Building the Kantorovich potential of five electrons on 11 sites of a diamond lattice

A finite lattice model has five electrons, at most one per site. With coordinates in units of 1/√3, the sites are A (1,7,0), B (0,4,1), C (2,6,1), D (3,3,2), E (1,5,2), F (2,0,3), G (2,4,3), H (3,1,4), J (1,3,4), K (3,5,4), L (2,2,5). The Coulomb pair energy 100/r is rounded to w = 100, 61, 52, 43, 40, 35, 33, 31, 29, 27, 24, 23, 23 at squared distances r² = 1, 8/3, 11/3, 16/3, 19/3, 8, 9, 32/3, 35/3, 40/3, 17, 56/3, 59/3. The mean occupations are ρ = A 0.4, B 0.4, C 0.4, D 0.4, E 0.8, F 0.2, G 0.4, H 0.8, J 0.4, K 0.4, L 0.4. A plan is a mixture of configurations (lists of occupied sites) with these means, and V is the least mean repulsion of any plan. No quantum state with these occupations has less.

The pair energies are
   B   C  D   E  F   G   H   J   K   L
A 52 100 35  61 23  40  23  31  35  24
B     61 52 100 35  61  33  52  40  35
C        52 100 27  61  29  40  52  31
D            61 52 100  61  61  61  52
E               33 100  35  61  61  40
F                   43 100  52  33  61
G                       52 100 100  61
H                           61  43 100
J                               61 100
K                                   52

Given any potential u on the sites, call a configuration's repulsion minus its sum of u its net energy. If c is the lowest of the 462 net energies, averaging gives V ≥ c + Σ u_i ρ_i. Start from the Hartree potential Σ_{j≠i} w_ij ρ_j, rounded: u = A 199, B 255, C 267, D 273, E 268, F 237, G 339, H 209, J 286, K 250, L 266. The lowest is BCFGL, with c = 476 − 255 − 267 − 237 − 339 − 266 = −888, so V ≥ −888 + 1283 = 395.

If every lowest configuration has at most k electrons in a set S, but ρ(S) > k, raising u on S by δ gains δ(ρ(S) − k), until a fuller configuration ties. Each step scans many sets for an S with a large gain. It lists the configurations that are lowest, then one that ties with them soonest and its present net energy.
1. S = EH has ρ = 1.6 but gets none from BCFGL. AEFGL has 1 there, at 486 − 199 − 268 − 237 − 339 − 266 = −823, so δ = 65. Now u = (199, 255, 267, 273, 333, 237, 339, 274, 286, 250, 266), c = −888, V ≥ 499.
2. S = BDEGHK has ρ = 3.2 but gets 2 from AEFGL, BCFGL. BCGHL has 3 there, at 524 − 255 − 267 − 339 − 274 − 266 = −877, so δ = 11. Now u = (199, 266, 267, 284, 344, 237, 350, 285, 286, 261, 266), c = −910, V ≥ 512.2.
3. S = BEK has ρ = 1.6 but gets 1 from AEFGL, BCFGL, BCGHL. AEHJK has 2 there, at 472 − 199 − 344 − 285 − 286 − 261 = −903, so δ = 7. Now u = (199, 273, 267, 284, 351, 237, 350, 285, 286, 268, 266), c = −917, V ≥ 516.4.
4. S = CDE has ρ = 1.6 but gets 1 from AEFGL, AEHJK, BCFGL, BCGHL. ADEHJ has 2 there, at 490 − 199 − 284 − 351 − 285 − 286 = −915, so δ = 2. Now u = (199, 273, 269, 286, 353, 237, 350, 285, 286, 268, 266), c = −919, V ≥ 517.6.
5. S = CDEGK has ρ = 2.4 but gets 2 from ADEHJ, AEFGL, AEHJK, BCFGL, BCGHL. BDEHK has 3 there, at 547 − 273 − 286 − 353 − 285 − 268 = −918, so δ = 1. Now u = (199, 273, 270, 287, 354, 237, 351, 285, 286, 269, 266), c = −921, V ≥ 518.

The lowest configurations can now be mixed into ρ, and such a plan attains the bound:
probability | configuration | repulsion | sum of u
0.2 | AEFGL | 61 + 23 + 40 + 24 + 33 + 100 + 40 + 43 + 61 + 61 = 486 | 1407
0.2 | AEHJK | 61 + 23 + 31 + 35 + 35 + 61 + 61 + 61 + 43 + 61 = 472 | 1393
0.2 | BCGHL | 61 + 61 + 33 + 35 + 61 + 29 + 31 + 52 + 61 + 100 = 524 | 1445
0.2 | BDEHK | 52 + 100 + 33 + 40 + 61 + 61 + 61 + 35 + 61 + 43 = 547 | 1468
0.2 | CDEHJ | 52 + 100 + 29 + 40 + 61 + 61 + 61 + 35 + 61 + 61 = 561 | 1482
Hence V = 0.2·486 + 0.2·472 + 0.2·524 + 0.2·547 + 0.2·561 = 518, which is 123.6 below the mean field, Σ_{i<j} w_ij ρ_i ρ_j = 641.6. Relative to that 123.6, the gap was 99.51% initially, 15% after step 1, 1.3% after step 3 and 0.32% after step 4.